Onsager's bound for 60 ions in an anisotropic harmonic trap

60 classical point ions move in three dimensions, each of charge q = 1. A pair at distance r has the energy qq′/r, and the trap gives each particle (x² + 16y² + 16z²)/2. Enclose the lowest energy E₀.

Bounds are rounded outwards (lower ones down, upper ones up), and the balanced spring constants down. Gaps come from the printed bounds.

Onsager's idea is to smear each charge over a ball of radius a. By Newton's theorem that can only lower the repulsions, and it adds the self-energy 3q²/(5a). The result is a charged fluid, whose energy is convex in its density, so it can't lie below the fluid's equilibrium.

The fluid. A uniform ellipsoid with charge Q = 60 cancels the trap if its semi-axes have the product 3Q/33 = 60/11 and its depolarizing factors are 1/33, 16/33 and 16/33. The semi-axes X, Y, Z = 6.84139, 0.89291, 0.89291 balance spring constants of 0.99999, 15.99995, 15.99995, just below the true ones, which keeps the bound valid. Its energy is 0.9Q² R_F(X², Y², Z²) = 3240 × 0.401765 ≈ 1301.719, with Carlson's elliptic integral.

Smearing also raises a particle's trap energy by (33/10)qa². The two costs are least at a³ = (1/11)q, when the ball has the fluid's density, and then total 0.9q²/a. So a = 0.4496, and with the unrounded a each particle costs 2.00158. Subtracting 120.095 gives E₀ ≥ 1181.62.

The best of 300 numerical descents gives 1181.62 ≤ E₀ ≤ 1184.47. Smearing adds 2.426 to each of its second moments Σqx², which the table compares with the fluid's.
axis | fluid's edge | farthest particle | fluid's moment | crystal's | smeared crystal's
x | 6.84 | 6.13 | 561.7 | 558.8 | 561.2
y | 0.89 | 0.56 | 9.567 | 7.187 | 9.613
z | 0.89 | 0.56 | 9.567 | 7.242 | 9.668

Overlapping balls account for 13.0% of the gap (uncertified, from unrounded values): 158 pairs within 0.90, the closest at 0.63. The rest is the smeared crystal's energy above the fluid's. Relative to the correlation energy, 117.2, by which the crystal undercuts the 1301.719 of the fluid, the gap is 2.4%. Other shapes, each at its best size, do no better:
smearing | lower bound | gap
hollow spheres | 1175.62 | 7.6%
Gaussian clouds | 1177.55 | 5.9%

By the virial theorem the trap holds a third of E₀, so in any ground state its energy is between 393.87 and 394.83.